Quenched free energy of a disordered three-state Potts chain in fields

Each site of an infinite chain has one of three colours. A step adds a site, with weight u, v or w for its colour, times x if it repeats the last one. Steps are independently of type A with (v, w) = (2, 1) or B with (v, w) = (1, 2), with probabilities 3/4 and 1/4, and x = 4 and u = 1 throughout. Bound γ = lim ⟨ln Z⟩/N = −βf per step.

Bounds are rounded outwards (lower ones down, upper ones up), as are the least and greatest ratios below. Gaps come from the printed numbers.

The state is the last colour. From the old state (row) to the new (column), the transfer matrices are A = [4 2 1; 1 8 1; 1 2 4] and B = [4 1 2; 1 4 2; 1 1 8].

By Jensen, averaging Z itself bounds γ from above: (3/4)A + (1/4)B = [16 7 5; 4 28 5; 4 7 20]/4 has the characteristic polynomial 16λ³ − 256λ² + 1245λ − 1890 and top eigenvalue 8.4360, so γ ≤ 2.1326. Multiplying each type's matrix by some c > 0 only adds ⟨ln c⟩ to γ, but can improve this annealed bound (Morita). Annealing shifts the types' frequencies to 0.788 and 0.212, and c = (5, 6) counters that. It gives [84 36 27; 21 144 27; 21 36 108]/4, with eigenvalue 43.9892, and subtracting (3/4) ln 5 + (1/4) ln 6 leaves γ ≤ 2.1290. Such weights on runs of 2, 3 and 4 steps give 2.12826, 2.128108 and 2.128073. From below, ln Z is convex in the entries' logarithms, so each entry may be replaced by its geometric mean: [4 1.6818 1.1892; 1 6.7272 1.1892; 1 1.6818 4.7568] has eigenvalue 8.1330, and γ ≥ 2.0959.

End the product of matrices with the column e = (1, 2, 1), which doesn't change γ. A step M after the k steps W multiplies Z by a weighted mean of the ratios of WMe's components to We's, whatever came earlier. So the mean logarithms of the least and greatest ratio bound γ.
k = 0: Ae = (9, 18, 9): 9; Be = (8, 11, 11): 11/2 to 11. So (3/4) ln 9 + (1/4) ln(11/2) ≤ γ ≤ (3/4) ln 9 + (1/4) ln 11, or 2.074 ≤ γ ≤ 2.248.
k = 1: AAe = (81, 162, 81): 9; ABe = (65, 107, 74): 107/18 to 74/9; BAe = (72, 99, 99): 9; BBe = (65, 74, 107): 74/11 to 107/11. So (3/4) ln 9 + (3/16) ln(107/18) + (1/16) ln(74/11) ≤ γ ≤ (3/4) ln 9 + (3/16) ln(74/9) + (1/16) ln(107/11), or 2.101 ≤ γ ≤ 2.186.
k = 2: AAAe = (729, 1458, 729): 9; AABe = (548, 995, 575): 995/162 to 575/81; ABAe = (585, 963, 666): 9; ABBe = (515, 764, 641): 764/107 to 641/74; BAAe = (648, 891, 891): 9; BABe = (515, 641, 764): 641/99 to 764/99; BBAe = (585, 666, 963): 9; BBBe = (548, 575, 995): 575/74 to 995/107. So 2.114 ≤ γ ≤ 2.156.
k = 3: AAAAe = (6561, 13122, 6561): 9; AAABe = (4757, 9083, 4838): 6.229 to 6.637; AABAe = (4932, 8955, 5175): 9; AABBe = (4229, 7268, 4607): 7.304 to 8.013; ABAAe = (5265, 8667, 5994): 9; ABABe = (4106, 6407, 4853): 6.653 to 7.287; ABBAe = (4635, 6876, 5769): 9; ABBBe = (4337, 6143, 5678): 8.040 to 8.859; BAAAe = (5832, 8019, 8019): 9; BAABe = (4337, 5678, 6143): 6.372 to 6.895; BABAe = (4635, 5769, 6876): 9; BABBe = (4106, 4853, 6407): 7.570 to 8.387; BBAAe = (5265, 5994, 8667): 9; BBABe = (4229, 4607, 7268): 6.917 to 7.548; BBBAe = (4932, 5175, 8955): 9; BBBBe = (4757, 4838, 9083): 8.413 to 9.129. The unrounded ratios give 2.121 ≤ γ ≤ 2.142.

Gaps are relative to the plain annealed bound's excess over the last row's midpoint, 0.0045.
k | sequences | γ ≥ | γ ≤ | gap | time
3 | 16 | 2.121 | 2.142 | 467% | <0.01 s
4 | 32 | 2.1249 | 2.1345 | 213% | <0.01 s
5 | 64 | 2.1265 | 2.1312 | 104% | <0.01 s
6 | 128 | 2.1273 | 2.1296 | 51% | <0.01 s
7 | 256 | 2.1276 | 2.1288 | 27% | <0.01 s
8 | 512 | 2.12788 | 2.12842 | 12% | <0.01 s
10 | 2,048 | 2.12801 | 2.12815 | 3.1% | 0.01 s
12 | 8,192 | 2.128051 | 2.128082 | 0.69% | 0.05 s
14 | 32,768 | 2.1280594 | 2.1280665 | 0.16% | 0.2 s
16 | 131,072 | 2.1280612 | 2.1280629 | 0.038% | 0.7 s
18 | 524,288 | 2.12806167 | 2.12806207 | 0.0089% | 3 s

The periodic chain AABA = [751 1628 925; 1096 3182 1495; 697 1682 1114] grows at 2.1118 per step, below γ. Long pure stretches, with eigenvalues 9 and 9, give 2.1972, above γ.